Two-electron density-matrix bounds for HPN⁻, (10e, 8o)

The model geometry is Cs, with these bond lengths in Å: P–N 1.54; P–H 1.61. Angle: H–P–N 113°. H is the Coulomb Hamiltonian of 10 electrons in the 8 natural orbitals of a ¹A′ CASSCF/cc-pVDZ solution, with 7 inner orbitals (6 a′, 1 a″) kept full. This finite model is defined by its integrals in double precision, and its lower bounds say nothing about the continuum.

Orbitals (Cs labels; main atomic weights):
1 (a′): mainly s; P 3s 60%, N 2s 21%
2 (a′): nonbonding; N 2s 61%, P 3p 15%
3 (a′): σ(P–N); N 2p 61%, P 3p 34%
4 (a′): on N; N 2p 79%
5 (a″): π(P–N); P 3p 54%, N 2p 45%
6 (a″): π*(P–N); N 2p 54%, P 3p 45%
7 (a′): σ*(P–H); P 3p 33%, N 2p 19%, non-valence 27%
8 (a′): σ*(P–N); P 3p 44%, N 2p 24%

The determinant Φ with occupations |22222000⟩ lies at −395.6696 hartree. E is H's lowest singlet eigenvalue, in millihartree (mEh) from there, and −E will be called the correlation energy. How closely does each positivity condition bound E, and what does it forbid?

Energy bounds are rounded outwards (lower ones down, upper ones up). The gaps and percentages that follow come from the printed numbers, and are rounded down where marked ≥.

⟨H⟩ is linear in the one- and two-electron density matrices (the moments), so its minimum under conditions that every state obeys is a lower bound, here certified in interval arithmetic. The minimizing moments are called the optimum. With annihilators a, occupations n = a†a and their total N, ⟨B†B⟩ ≥ 0 for any linear combination B of monomials aa (D), a†a† (Q) or a†a (G). For aaa (T1) or a†aa (T2), the three-electron terms cancel in ⟨B†B + BB†⟩ ≥ 0. The moments are spin-invariant, and obey the sum rules ⟨X(N − 10)⟩ = ⟨XS_z⟩ = 0 for X = 1 or a†a. So the 10 electrons form 15 singlet and 30 triplet pairs, and the 6 holes 6 and 9. The 616 distinct moments fill blocks of these sizes.
operators | A′ | A″
D, Q, spin 0 | 24 | 12
D, Q, spin 1 | 16 | 12
G, spin 0 | 40 | 24
G, spin 1 | 40 | 24
T1, spin 1/2 | 94 | 74
T1, spin 3/2 | 26 | 30
T2, spin 1/2 | 288 | 224
T2, spin 3/2 | 120 | 104

H couples Φ by V = 140 mEh to a function with occupations |22220200⟩ that lies Δ = 601 above it, so those two alone reach about Δ/2 − √(V² + Δ²/4) = −31. Full CI (616 ¹A′ functions) gives a state Ψ with the leading weights |22222000⟩ 0.924, |22220200⟩ 0.023, |22211110⟩ 0.014, |22121101⟩ 0.010, |22112011⟩ 0.0071, |22202020⟩ 0.0071 and occupations 1.997, 1.993, 1.971, 1.958, 1.923, 0.086, 0.042, 0.031. Ψ proves E ≤ −116.305 and is numerically exact, so a lower bound's gap to that is its own slack. Among cheaper upper bounds, CISD (76 functions) gives −107.2, CISDT (242 functions) gives −108.7 and CISDTQ (471 functions) gives −116.08.

In the ladder, Pauli caps each spin orbital at one electron. An eigenvalue is the least value of a condition's mean square over B with coefficients of norm 1, and the last column has those below −10⁻⁵ of the next two conditions, at each optimum.
conditions | E ≥ | gap | gap over −E | seconds | eigenvalues
D | −7143 | 7026.695 | 6042% | 0.3 | Q −3.9, G −19
D+Pauli | −5203 | 5086.695 | 4374% | 0.3 | Q −1.0, G −6.1
DQ | −700 | 583.695 | 502% | 0.3 | G −1.3, T1 −0.31
DG | −151.2 | 34.895 | 30% | 0.5 | Q −0.089, T1 −0.075
DQG | −125.59 | 9.285 | 8.0% | 0.5 | T1 −0.0054, T2 −0.0082
DQG+T1 | −122.49 | 6.185 | 5.3% | 1.1 | T2 −0.0036
DQG+T2 | −116.936 | 0.631 | 0.54% | 7.0 | –
DQG+T1+T2 | −116.936 | 0.631 | 0.54% | 8.1 | –

D alone lets orbital 1 [mainly s] hold 4.63 electrons, and Pauli closes 28% of the D gap.

The D+Pauli optimum violates Q, for example on orbital 2 [nonbonding]. For B = a†₂↑a†₂↓, B†B = (1−n₂↑)(1−n₂↓) = 1 − n₂↑ − n₂↓ + n₂↑n₂↓ has the mean 0.003 in Ψ, but −0.732 in that optimum. In all, Q closes 89% of the D+Pauli gap. Imposing this inequality alone gives E ≥ −5174, or 0.6% of the gain from Q.

The DQ optimum violates G, for example on orbitals 4 [on N], 5 [π(P–N)], 6 [π*(P–N)] and 7 [σ*(P–H)]. Take B₁ = a†₆↓a₅↓, B₂ = a†₅↑a₆↑ and B₃ = a†₄↑a₇↑.
rounded mean of | Ψ | DQ
B₁†B₁ = n₅↓(1−n₆↓) = n₅↓ − n₅↓n₆↓ | 0.956 | 0.827
B₂†B₂ = (1−n₅↑)n₆↑ = n₆↑ − n₅↑n₆↑ | 0.037 | 0.159
B₃†B₃ = (1−n₄↑)n₇↑ = n₇↑ − n₄↑n₇↑ | 0.019 | 0.158
B₁†B₂ = a†₅↓a₆↓a†₅↑a₆↑ = a†₅↑a†₅↓a₆↓a₆↑ | −0.152 | −0.358
B₁†B₃ = a†₅↓a₆↓a†₄↑a₇↑ = −a†₄↑a†₅↓a₇↑a₆↓ | −0.069 | −0.362
B₂†B₃ = a†₆↑a₅↑a†₄↑a₇↑ = −a†₄↑a†₆↑a₇↑a₅↑ | 0.020 | −0.001
For B = B₁ + B₂ + B₃, the last column gives ⟨B†B⟩ = 0.827 + 0.159 + 0.158 − 2×0.358 − 2×0.362 − 2×0.001 = −0.298, against 0.610 in Ψ. In all, G closes 98% of the DQ gap. Imposing this 3×3 block alone gives E ≥ −682, or 3.1% of the gain from G. All of G on these 4 orbitals gives E ≥ −512, or 33% of that gain.

The DG optimum violates Q, for example on orbitals 5 [π(P–N)] and 6 [π*(P–N)]. Take B₁ = a†₆↑a†₆↓ and B₂ = a†₅↑a†₅↓.
rounded mean of | Ψ | DG
B₁†B₁ = (1−n₆↑)(1−n₆↓) = 1 − n₆↑ − n₆↓ + n₆↑n₆↓ | 0.944 | 0.909
B₂†B₂ = (1−n₅↑)(1−n₅↓) = 1 − n₅↑ − n₅↓ + n₅↑n₅↓ | 0.026 | 0.022
B₁†B₂ = a₆↓a₆↑a†₅↑a†₅↓ = a†₅↑a†₅↓a₆↓a₆↑ | −0.152 | −0.191
In the last column the cross term's size exceeds the Cauchy–Schwarz limit √(0.909×0.022) = 0.141. For B = B₁ + 4B₂, ⟨B†B⟩ = 0.909 + 16×0.022 − 8×0.191 = −0.267, against 0.144 in Ψ. In all, Q closes 73% of the DG gap. Imposing this 2×2 block alone gives E ≥ −150.9, or 1.2% of the gain from Q. All of Q on these 2 orbitals gives E ≥ −150.4, or 3.1% of that gain.

The DQG optimum violates T1, for example on orbitals 3 [σ(P–N)], 4 [on N] and 8 [σ*(P–N)]. For B = a₈↑a₄↑a₃↑ (braces are anticommutators), {B†, B} = n₃↑n₄↑n₈↑ + (1−n₃↑)(1−n₄↑)(1−n₈↑) = 1 − n₃↑ − n₄↑ − n₈↑ + n₃↑n₄↑ + n₃↑n₈↑ + n₄↑n₈↑ has the mean 0.0014 in Ψ, but −0.0007 in that optimum. In all, T1 closes 33% of the DQG gap. Imposing this inequality alone gives E ≥ −125.56, or 1.0% of the gain from T1. All of T1 on these 3 orbitals gives E ≥ −125.55, or 1.3% of that gain.

The DQG optimum violates T2, for example on orbitals 4 [on N], 6 [π*(P–N)] and 7 [σ*(P–H)]. For B = a†₆↓a₇↑a₄↑, {B†, B} = n₄↑(1−n₆↓)n₇↑ + (1−n₄↑)n₆↓(1−n₇↑) = n₆↓ − n₄↑n₆↓ + n₄↑n₇↑ − n₆↓n₇↑ has the mean 0.0021 in Ψ, but −0.0013 in that optimum. In all, T2 closes 93% of the DQG gap. Imposing this inequality alone gains next to nothing. All of T2 on these 3 orbitals gives E ≥ −125.50, or 1.0% of the gain from T2.

The DQG+T1 optimum violates T2, for example on orbitals 1 [mainly s], 2 [nonbonding] and 6 [π*(P–N)]. Take B₁ = a†₂↓a₆↑a₂↑ and B₂ = a†₁↓a₆↑a₁↑.
rounded mean of | Ψ | DQG+T1
{B₁†, B₁} = n₂↑(1−n₂↓)n₆↑ + (1−n₂↑)n₂↓(1−n₆↑) = n₂↓ − n₂↑n₂↓ + n₂↑n₆↑ − n₂↓n₆↑ | 0.00036 | 0.00011
{B₂†, B₂} = n₁↑(1−n₁↓)n₆↑ + (1−n₁↑)n₁↓(1−n₆↑) | 0.00039 | −0.00006
{B₁†, B₂} = [n₆↑ + (1−n₆↑)]a†₁↓a†₂↑a₂↓a₁↑ = a†₁↓a†₂↑a₂↓a₁↑ | −0.00013 | −0.00021
The last column's −0.00006 for B₂ is already impossible, and the cross term makes it worse. For B = B₁ + B₂, ⟨B†B + BB†⟩ = 0.00011 − 0.00006 − 2×0.00021 = −0.00037, against 0.00049 in Ψ. In all, T2 closes 90% of the DQG+T1 gap. Imposing this 2×2 block alone gives E ≥ −122.46, or 0.5% of the gain from T2. All of T2 on these 3 orbitals gives E ≥ −122.41, or 1.4% of that gain.

The optima's moments, here and above, are uncertified. In this selection, n with no arrow counts both spins, and S is an orbital's spin.
rounded mean of | Ψ | DQG+T1+T2 | DQG+T1 | DQG | DQ
n₁ | 1.997 | 1.997 | 1.995 | 1.994 | 1.977
n₂ | 1.993 | 1.993 | 1.991 | 1.990 | 1.975
n₃ | 1.971 | 1.970 | 1.967 | 1.967 | 1.697
n₄ | 1.958 | 1.957 | 1.951 | 1.950 | 1.682
n₅ | 1.923 | 1.922 | 1.917 | 1.913 | 1.681
n₆ | 0.086 | 0.086 | 0.097 | 0.106 | 0.346
n₇ | 0.042 | 0.043 | 0.046 | 0.047 | 0.319
n₈ | 0.031 | 0.032 | 0.035 | 0.034 | 0.325
a†₆↑a†₆↓a₅↓a₅↑ | −0.152 | −0.152 | −0.160 | −0.168 | −0.358
a†₇↑a†₇↓a₄↓a₄↑ | −0.088 | −0.089 | −0.093 | −0.098 | −0.355
a†₈↑a†₈↓a₃↓a₃↑ | −0.065 | −0.066 | −0.070 | −0.076 | −0.351
S₅·S₆ | −0.016 | −0.016 | −0.016 | −0.014 | −0.011
S₄·S₇ | −0.014 | −0.014 | −0.015 | −0.014 | −0.008

So −116.936 ≤ E ≤ −116.305. CISD provably holds at least 107.2/125.59 ≥ 85.3% of the correlation energy by DQG, and 107.2/116.936 ≥ 91.6% by DQG+T1+T2.